The vertical singlet–triplet gap of FSiCl, by partitioning

FSiCl lies in the yz plane, with z pointing from Si to Cl and F on the +y side. It has F–Si = 1.63 Å, Si–Cl = 2.11 Å and ∠FSiCl = 101°. Ĥ is the Coulomb Hamiltonian of 18 electrons (22 more are frozen) in 11 orbitals: 10a′² 11a′² 12a′² 13a′² 3a″² 14a′² 4a″² 15a′² 16a′² of Hartree–Fock (RHF) in cc-pVDZ, and the lowest 2 of the 3 virtual combinations closest to the STO-3G space. Its rounded integrals define a finite-basis problem, not the continuum one. Energies are in mEh, with totals counted from E(RHF) = −847.951 Eh. The Fock levels are 10a′ −1601 (90% on F), 11a′ −1101 (91% on Cl), 12a′ −762 (71% on F), 13a′ −677 (90% on F), 3a″ −666 (94% on F), 14a′ −591 (55% on Cl), 4a″ −481 (95% on Cl), 15a′ −478 (93% on Cl), 16a′ −392 (68% on Si), 5a″ 110 (91% on Si) and 17a′ 284 (75% on Si). Percentages are uncertified weights of orbitals on atoms and, below, of vectors in excitations i → a of the RHF determinant (only the largest are listed). The active orbitals are then relaxed to minimize the mean energy of the two states below (CASSCF), and keep their names.

Bound G = E(triplet) − E(singlet) between the lowest states of each spin in these orbitals (labels in Cs), from growing sets of perturbatively selected configurations. Bounds are rounded outwards. Widths are taken from the printed bounds; other table entries, intermediate steps and diagnostics use unrounded values.

As an exception, the bounds on G come from the printed bounds on the two energies. The Ritz bound U is rounded up.

Each set starts from the heaviest configuration in its spin's lowest state, as found by an untimed diagonalization. The kept configurations give a Ritz bound U, with residual r. Replacing Ĥ's block among the others by anything smaller gives a lower bound, as a small Schur complement. Two choices are a flat floor q, and a scaled diagonal U + κ(D − U), with D each configuration's mean energy. The best q and κ are found from that whole block, and proved by Cholesky factorizations. For small r, the scaled bound is usually about U − e₂/κ, where e₂ = Σr²/(D − U) is the second-order correction.

The singlet (642 ¹A′ states) starts from RHF's occupations. Its largest second-order terms are 9.42 (16a′² → 5a″²), 3.93 (14a′² → 17a′²) and 2.70 (14a′ 16a′ → 5a″²). With a residual norm of 172.39 and q = 244, the flat bound is 122.87 − √(121.13² + 172.39²) ≈ −87.9.
kept | ms | U | ‖r‖ | q | flat bound | e₂ | κ | scaled bound | state that limits κ
1 | 270 | 1.8 | 172 | 244 | −87.9 | 32.6 | 0.55 | −50.4 | 60% 4a″ → 5a″
5 | 280 | −13.1 | 148 | 273 | −77.1 | 17.1 | 0.60 | −40.8 | 46% 15a′ 16a′ → 5a″²
17 | 250 | −25.3 | 84.5 | 280 | −49.4 | 4.94 | 0.63 | −33.4 | 41% 4a″ → 5a″
53 | 240 | −29.6 | 39.4 | 475 | −33.1 | 0.846 | 0.66 | −31.0 | 12% 13a′ 16a′ → 5a″²
131 | 320 | −30.37 | 17.3 | 488 | −31.02 | 0.117 | 0.67 | −30.56 | 15% 12a′ 3a″² 14a′ → 5a″² 17a′²
289 | 540 | −30.484 | 5.12 | 501 | −30.547 | 0.00803 | 0.72 | −30.497 | 25% 12a′ 13a′² 14a′ → 5a″² 17a′²
With 131 kept, the scaled bound is 0.067 under the uncertified −30.493, and the flat one 0.53. Plain U − e₂ is no bound: with 5 kept it gives −30.2, above that −30.493.

The triplet (744 ³A″ states) starts from 16a′ → 5a″. Its largest second-order terms are 9.05 (14a′ → 5a″), 4.56 (14a′ 16a′ → 5a″ 17a′) and 3.94 (14a′² 16a′ → 5a″ 17a′²). With a residual norm of 171.36 and q = 227, the flat bound is 161.07 − √(65.93² + 171.36²) ≈ −22.6.
kept | ms | U | ‖r‖ | q | flat bound | e₂ | κ | scaled bound | state that limits κ
1 | 400 | 95.2 | 171 | 227 | −22.6 | 37.1 | 0.50 | 34.6 | 74% 15a′ → 5a″
6 | 400 | 82.3 | 148 | 410 | 24.3 | 19.0 | 0.58 | 50.7 | 51% 4a″ 16a′ → 5a″²
18 | 470 | 71.1 | 99.4 | 422 | 44.0 | 6.74 | 0.65 | 60.4 | 38% 4a″ 15a′ → 5a″²
59 | 540 | 66.1 | 57.7 | 441 | 55.8 | 1.94 | 0.65 | 62.9 | 42% 4a″ 15a′ → 5a″²
149 | 640 | 64.35 | 22.4 | 749 | 63.57 | 0.231 | 0.67 | 63.99 | 12% 12a′ 13a′ 3a″ 14a′ → 5a″² 17a′²
336 | 790 | 64.123 | 4.78 | 777 | 64.085 | 0.00788 | 0.73 | 64.110 | 9.9% 12a′ 13a′ 3a″ 14a′ → 5a″² 17a′²
With 149 kept, the scaled bound is 0.12 under the uncertified 64.115, and the flat one 0.55. Plain U − e₂ is no bound: with 18 kept it gives 64.36, above that 64.115. Ignoring the signs outside the kept 149, as Gershgorin's discs do, would cut κ from 0.67 to 0.17.

Factorizations show that no other symmetry of either spin in this space falls below its bound. Row by row, with the better lower bound, G lies in [32.8, 145.6], [63.8, 123.1], [85.7, 104.5], [92.5, 97.1], [94.36, 94.91] and [94.594, 94.620]. The last is [2.5740, 2.5748] eV, with a width of 0.027% of the uncertified |G| = 94.61 mEh. In this space the singlet is lower, as row 1 is the first to show.

Varying ∠FSiCl, with new orbitals and about 45% kept:
∠FSiCl | singlet | energy | triplet | energy | G
90° | ¹A′, 95% RHF's occupations | [−25.672, −25.659] | ³A″, 94% 16a′ → 5a″ | [76.841, 76.854] | [102.500, 102.526]
101° | ¹A′, 95% RHF's occupations | [−30.497, −30.484] | ³A″, 95% 16a′ → 5a″ | [64.110, 64.123] | [94.594, 94.620]
110° | ¹A′, 95% RHF's occupations | [−27.235, −27.221] | ³A″, 95% 16a′ → 5a″ | [59.997, 60.011] | [87.218, 87.246]
130° | ¹A′, 94% RHF's occupations | [−13.382, −13.365] | ³A″, 96% 16a′ → 5a″ | [57.058, 57.080] | [70.423, 70.462]
150° | ¹A′, 93% RHF's occupations | [18.795, 18.814] | ³A″, 96% 16a′ → 5a″ | [72.485, 72.508] | [53.671, 53.713]
170° | ¹A′, 90% RHF's occupations | [46.386, 46.402] | ³A″, 95% 16a′ → 5a″ | [100.436, 100.463] | [54.034, 54.077]

So G is lower at 150° than at any other value shown.